Moment hierarchy for the mixed-field Ising antiferromagnet on the frustrated bilayer triangular lattice, J = (1, 1, 1), g = 3, h = 6

Spins 1/2 with Pauli matrices X, Y, Z sit on the infinite frustrated bilayer triangular lattice. Its 2D cell has two sites (A1, A2), and A1(1,0) is A1 shifted by (1,0) cells. Each cell's 13 bonds form three symmetry classes:
class 1, J₁ = 1: A1–A1(1,0), A1–A1(0,1), A1–A1(1,−1), A2–A2(1,0), A2–A2(0,1), A2–A2(1,−1) (in a layer, making separate nets)
class 2, J₂ = 1: A1–A2 (rungs, making dimers)
class 3, J₃ = 1: A1–A2(1,0), A1–A2(−1,0), A1–A2(0,1), A1–A2(0,−1), A1–A2(1,−1), A1–A2(−1,1) (diagonals between the layers, making a connected net)
H = Σ J ZᵢZⱼ − h Σ Xᵢ − g Σ Zᵢ counts each bond once, with g = 3 and h = 6. Bound the ground-state energy per site, e.

Bounds and proved ranges are rounded outwards (lower ends down, upper ends up), and a tiny safety margin can shift even round values. Gaps and percentages come from the printed numbers.

Let z₁, z₂, z₃ be the means of ⟨ZZ⟩ over each class, x that of ⟨X⟩ over the sites and m that of ⟨Z⟩ over the sites. Then e = 3z₁ + 0.5 z₂ + 3z₃ − 6x − 3m. Squares give a first bound. Products are symmetrized, so that anticommuting strings cancel, and a string outside H is bounded by ±1.
Call A1 site 0 and A1(1,0), A1(−1,0), A1(0,1), A1(0,−1), A1(1,−1), A1(−1,1), A2, A2(1,0), A2(−1,0), A2(0,1), A2(0,−1), A2(1,−1), A2(−1,1) sites 1 to 13, with T₁ = Z₀Z₁+Z₀Z₂+Z₀Z₃+Z₀Z₄+Z₀Z₅+Z₀Z₆, T₂ = Z₀Z₇, T₃ = Z₀Z₈+Z₀Z₉+Z₀Z₁₀+Z₀Z₁₁+Z₀Z₁₂+Z₀Z₁₃, T₄ = X₀ and T₅ = Z₀. For V = −1.16 − 0.07 T₁ − 0.06 T₂ − 0.07 T₃ + T₄ + 0.28 T₅,
  0 ≤ V² = 1.3456 + 0.1624 T₁ + 0.1392 T₂ + 0.1624 T₃ − 2.32 T₄ − 0.6496 T₅ + 0.0049 T₁² + 0.0084 T₁T₂ + 0.0098 T₁T₃ − 0.14 T₁T₄ − 0.0392 T₁T₅ + 0.0036 T₂² + 0.0084 T₂T₃ − 0.12 T₂T₄ − 0.0336 T₂T₅ + 0.0049 T₃² − 0.14 T₃T₄ − 0.0392 T₃T₅ + T₄² + 0.56 T₄T₅ + 0.0784 T₅².
On average T₁ = 6z₁, T₂ = z₂, T₃ = 6z₃, T₄ = x, T₅ = m, T₁² ≤ 24 + 12z₁, T₁T₂ = 6z₃, T₁T₃ ≤ 18 + 6z₂ + 12z₃, T₁T₄ = 0, T₁T₅ = 6m, T₂² = 1, T₂T₃ = 6z₁, T₂T₄ = 0, T₂T₅ = m, T₃² ≤ 24 + 12z₁, T₃T₄ = 0, T₃T₅ = 6m, T₄² = 1, T₄T₅ = 0 and T₅² = 1, so 1.1424 z₁ + 0.198 z₂ + 1.1424 z₃ − 2.32 x − 1.1536 m ≥ −2.8392.
Multiplying by 75/29 gives e ≥ −7.34276 + R, with the remainder R = 0.04552 z₁ − 0.01207 z₂ + 0.04552 z₃ − 0.01656 m (rounded away from zero). Since z₁ ≥ −1, z₂ ≤ 1, z₃ ≥ −1 and m ≤ 1, R ≥ −0.11967. So e ≥ −7.4625.

Any state bounds e from above. These repeat a unit along the given cell vectors, perhaps with commuting or disjoint gates on top, so that interval arithmetic can evaluate them on the infinite lattice.
optimized unit | repeated by | e ≤
two unentangled spins | (1,0) (0,1) | −6.2363
two spins with 13 commuting gates exp(−iθSᶻSᶻ), one a bond, in local axes | (1,0) (0,1) | −6.4065
one 16-site cluster | (3,−2) (1,2) | −6.3519
one 16-site cluster joined by three 4-site gates | (3,−2) (1,2) | −6.3839

The matrix ⟨P†Q⟩ over any list of operators is positive semidefinite in every state. A ground state averaged over symmetries keeps its energy, so entries can be equated under translations and 24 point operations, and many vanish or coincide by spin symmetries and time reversal. Optimizing over the remaining entries, or moments, is a semidefinite program, whose dual certificate is verified in interval arithmetic. The list is centred on A1, with 1 included, and reach is the sum of an operator's sites' distances from the centre, in bonds. For example, with A1, A1(1,0), A2, A2(1,0) as sites 0 to 3, the matrix's real part includes
P \ Q | Z₀ | Z₁ | Z₂ | Z₃ | iY₀
Z₀ | 1 | z₁ | z₂ | z₃ | x
Z₁ | z₁ | 1 | z₃ | z₂ | 0
Z₂ | z₂ | z₃ | 1 | z₁ | 0
Z₃ | z₃ | z₂ | z₁ | 1 | 0
iY₀ | x | 0 | 0 | 0 | 1

rung | operators added (how many) | moments | e ≥ | relative gap to −6.4065 | uncertified z₁, z₂, z₃, x, m | seconds
1 | X, Y, Z to reach 1 (42); H's own bond strings to reach 1 (13) | 53 | −6.4819 | 1.2% | −0.07, 0.07, −0.07, 0.95, 0.15 | <0.1
2 | X, Y, Z to reach 2 (114); H's own bond strings to reach 2 (55) | 186 | −6.4290 | 0.35% | −0.04, 0.03, −0.04, 0.96, 0.15 | 0.5
3 | other Pauli strings on bonds to reach 1 (104) | 607 | −6.4245 | 0.28% | −0.04, 0.03, −0.04, 0.96, 0.15 | 2
4 | X, Y, Z to reach 3 (222); H's own bond strings to reach 4 (187) | 1607 | −6.4213 | 0.23% | −0.03, 0.02, −0.03, 0.96, 0.15 | 13

Starting from rung 3's −6.4245, each group of operators is either dropped or extended by one shell, and the extensions' gains were used to choose rung 4:
operators | e ≥ if dropped | next reach (how many) | moments | e ≥ if extended
X, Y, Z | −6.4761 | 3 (222) | 1009 | −6.4213
H's own bond strings | −6.4246 | 3 (127) | 933 | −6.4244
other Pauli strings on bonds | −6.4290 | not run | – | –
Dropping X, Y, Z costs most, 0.0516 or 287% of that rung's gap. Of the extensions that were run, that of X, Y, Z gains most, 0.0032 or 18% of that rung's gap.

Rung 4 raises the −7.4625 worked out above to −6.4213, with a separate certificate that isn't printed. So −6.4213 ≤ e ≤ −6.4065, which is 0.1702 to 0.1850 below the unentangled state's −6.2363. Diagonalizing 16 sites with periods (3,−2) (1,2) gives an uncertified −6.3932, which the upper bound rules out for the infinite lattice. Minimizing and maximizing a mean under rung 3 and e ≤ −6.4065 bounds it too.
symmetry-averaged mean | rung 4, uncertified | best trial state | proved range
z₁ | −0.034 | −0.024 | −0.072 to −0.001
z₂ | 0.023 | 0.007 | −0.057 to 0.114
z₃ | −0.034 | −0.024 | not run
x | 0.963 | 0.969 | not run
m | 0.151 | 0.151 | 0.108 to 0.193
ZZ on A1–A1(1,1) (2 steps) | 0.047 | not run | 0.010 to 0.110
ZZ on A1–A1(2,0) (2 steps) | 0.026 | not run | −0.018 to 0.071
ZZ on A1–A1(2,1) (3 steps) | 0.015 | not run | −0.043 to 0.060
ZZ on A1–A2(2,1) (3 steps) | 0.015 | not run | not run
ZZ on A1–A1(2,2) (4 steps) | 0.032 | not run | not run

At other values of h, rung 3 and a state with commuting gates, its repeating unit and angles chosen afresh for each row, give these bounds, beside some of the rung's uncertified means:
h | e ≥ | e ≤ | relative gap | x | ZZ on A1–A1(1,1)
0 | −2.5001 | −2.4999 | 0.0080% | 0.00 | 1.00
2 | −3.1043 | −3.0790 | 0.82% | 0.54 | 0.69
4 | −4.5442 | −4.4824 | 1.4% | 0.89 | 0.17
8 | −8.3626 | −8.3539 | 0.10% | 0.97 | 0.04
10 | −10.3195 | −10.3145 | 0.048% | 0.98 | 0.03
14 | −14.2607 | −14.2585 | 0.015% | 0.99 | 0.02